Both bounds from the moments of r₁₂: masses 3 and 1 with the repulsion e^(−r)/(6r)

In the 3D continuum, two particles around a fixed centre have, in scaled units,
H = p₁²/6 + p₂²/2 − 1/r₁ − 1/r₂ + V, with V = e^(−r₁₂)/(6r₁₂).
Bound the lowest energy E.

Final and intermediate bounds are rounded outwards (lower ones down, upper ones up), with their terms rounded in the safe direction and Δ down. Gaps come from the printed bounds.

1. The bare state. Without V the ground state is φ = exp(−3r₁ − r₂), at −2, and the next level is 3/8 higher. That alone gives E ≥ −2. Convolving the two clouds gives u = r₁₂ the density −(81u/64 − 81u²/16)e^(−2u) + (81u/64 + 27u²/16)e^(−6u), so
⟨u⟩ = 205/128, ⟨u²⟩ = 10/3, ⟨u³⟩ = 9851/1152, ⟨u⁴⟩ = 235/9;
⟨ue^(u)⟩ = 27.8802, ⟨u²e^(u)⟩ = 113.93136, ⟨u³e^(u)⟩ = 577.14768, ⟨u⁴e^(u)⟩ = 3493.150272, ⟨u⁵e^(u)⟩ ≈ 24603.8;
⟨e^(−u)/u⟩ = 279/784, ⟨e^(−u)⟩ = 741/2744, ⟨ue^(−u)⟩ = 5625/19208, ⟨u²e^(−u)⟩ = 13843/33614, ⟨u³e^(−u)⟩ ≈ 0.711862.

2. Lower bounds. For any f(u), write ⟨f⟩φ as fφ plus a part orthogonal to φ. A state's overlap with the first is limited by its ⟨V⟩, and with the second by its excitation energy, through Cauchy–Schwarz. So E ≥ −2 + Δ whenever 0 < Δ < 3/8 and ⟨f⟩²/Δ ≥ ⟨f²/V⟩ + Var f/(3/8 − Δ).
f = 1 is Bazley's choice: ⟨1/V⟩ ≤ 167.29 allows Δ = 0.00597, so E ≥ −1.99403.
f = 1 − 0.18u: f² = 1 − 0.36u + 0.0324u², ⟨f⟩ ≥ 0.71171, ⟨f²/V⟩ ≤ 33.387 and Var f ≤ 0.02490. As 0.71171²/0.01514 ≥ 33.387 + 0.02490/(3/8 − 0.01514), E ≥ −1.98486.
f = 1 − 0.34u + 0.025u²: f² = 1 − 0.68u + 0.1656u² − 0.017u³ + 0.000625u⁴, ⟨f⟩ ≥ 0.53880, ⟨f²/V⟩ ≤ 11.859 and Var f ≤ 0.04358. As 0.53880²/0.02422 ≥ 11.859 + 0.04358/(3/8 − 0.02422), E ≥ −1.97578.

3. Upper bounds. The trial state g(u)φ lies ⟨(2/3)g′² + Vg²⟩/⟨g²⟩ above −2.
g = 1: E ≤ −2 + 0.059312 ≤ −1.94068.
g = 1 + 0.08u: g² = 1 + 0.16u + 0.0064u² and g′² = 0.0064, so E ≤ −2 + (0.004267 + 0.066825)/1.2775 ≤ −1.94435.
A quadratic term would gain less than 0.00009 (uncertified).

Result: −1.97578 ≤ E ≤ −1.94435. Relative to the trial energy's rise above step 1, 0.05565, the gaps are 89.3% (constant f), 72.8% (linear f) and 56.5% (quadratic f).

Second case. Two particles around a fixed centre have, in scaled units,
H = p₁²/6 + p₂²/2 − 1/r₁ − 1/r₂ + V, with V = e^(−r₁₂)/(10r₁₂).

1. The bare state. As in the last case.

2. Lower bounds. Now E ≥ −2 + Δ whenever 0 < Δ < 3/8 and ⟨f⟩²/Δ ≥ ⟨f²/V⟩ + Var f/(3/8 − Δ).
f = 1 is Bazley's choice: ⟨1/V⟩ ≤ 278.81 allows Δ = 0.00358, so E ≥ −1.99642.
f = 1 − 0.18u: f² = 1 − 0.36u + 0.0324u², ⟨f⟩ ≥ 0.71171, ⟨f²/V⟩ ≤ 55.645 and Var f ≤ 0.02490. As 0.71171²/0.00909 ≥ 55.645 + 0.02490/(3/8 − 0.00909), E ≥ −1.99091.
f = 1 − 0.34u + 0.025u²: f² = 1 − 0.68u + 0.1656u² − 0.017u³ + 0.000625u⁴, ⟨f⟩ ≥ 0.53880, ⟨f²/V⟩ ≤ 19.764 and Var f ≤ 0.04358. As 0.53880²/0.01459 ≥ 19.764 + 0.04358/(3/8 − 0.01459), E ≥ −1.98541.

3. Upper bounds. The trial state g(u)φ lies ⟨(2/3)g′² + Vg²⟩/⟨g²⟩ above −2.
g = 1: E ≤ −2 + 0.035587 ≤ −1.96441.
g = 1 + 0.05u: g² = 1 + 0.1u + 0.0025u² and g′² = 0.0025, so E ≤ −2 + (0.001667 + 0.038361)/1.1684 ≤ −1.96574.
A quadratic term would gain less than 0.00006 (uncertified).

Result: −1.98541 ≤ E ≤ −1.96574. Relative to the trial energy's rise above step 1, 0.03426, the gaps are 89.6% (constant f), 73.5% (linear f) and 57.4% (quadratic f).

Third case. Two particles around a fixed centre have, in scaled units,
H = p₁²/6 + p₂²/2 − 1/r₁ − 1/r₂ + V, with V = e^(−r₁₂)/(20r₁₂).

1. The bare state. Without V the ground state is φ = exp(−3r₁ − r₂), at −2, and the next level is 3/8 higher. That alone gives E ≥ −2. Convolving the two clouds gives u = r₁₂ the density −(81u/64 − 81u²/16)e^(−2u) + (81u/64 + 27u²/16)e^(−6u), so
⟨u⟩ = 205/128, ⟨u²⟩ = 10/3, ⟨u³⟩ = 9851/1152, ⟨u⁴⟩ = 235/9;
⟨ue^(u)⟩ = 27.8802, ⟨u²e^(u)⟩ = 113.93136, ⟨u³e^(u)⟩ = 577.14768, ⟨u⁴e^(u)⟩ = 3493.150272, ⟨u⁵e^(u)⟩ ≈ 24603.78;
⟨e^(−u)/u⟩ = 279/784, ⟨e^(−u)⟩ = 741/2744, ⟨ue^(−u)⟩ = 5625/19208, ⟨u²e^(−u)⟩ = 13843/33614, ⟨u³e^(−u)⟩ ≈ 0.7118618.

2. Lower bounds. Now E ≥ −2 + Δ whenever 0 < Δ < 3/8 and ⟨f⟩²/Δ ≥ ⟨f²/V⟩ + Var f/(3/8 − Δ).
f = 1 is Bazley's choice: ⟨1/V⟩ ≤ 557.61 allows Δ = 0.00179, so E ≥ −1.99821.
f = 1 − 0.18u: f² = 1 − 0.36u + 0.0324u², ⟨f⟩ ≥ 0.71171, ⟨f²/V⟩ ≤ 111.29 and Var f ≤ 0.02490. As 0.71171²/0.00454 ≥ 111.29 + 0.02490/(3/8 − 0.00454), E ≥ −1.99546.
f = 1 − 0.34u + 0.025u²: f² = 1 − 0.68u + 0.1656u² − 0.017u³ + 0.000625u⁴, ⟨f⟩ ≥ 0.53880, ⟨f²/V⟩ ≤ 39.527 and Var f ≤ 0.04358. As 0.53880²/0.00732 ≥ 39.527 + 0.04358/(3/8 − 0.00732), E ≥ −1.99268.

3. Upper bounds. The trial state g(u)φ lies ⟨(2/3)g′² + Vg²⟩/⟨g²⟩ above −2.
g = 1: E ≤ −2 + 0.017794 ≤ −1.98220.
g = 1 + 0.02u: g² = 1 + 0.04u + 0.0004u² and g′² = 0.0004, so E ≤ −2 + (0.0002667 + 0.018340)/1.0653 ≤ −1.98253.
A quadratic term would gain less than 0.00003 (uncertified).

Result: −1.99268 ≤ E ≤ −1.98253. Relative to the trial energy's rise above step 1, 0.01747, the gaps are 89.8% (constant f), 74.0% (linear f) and 58.1% (quadratic f).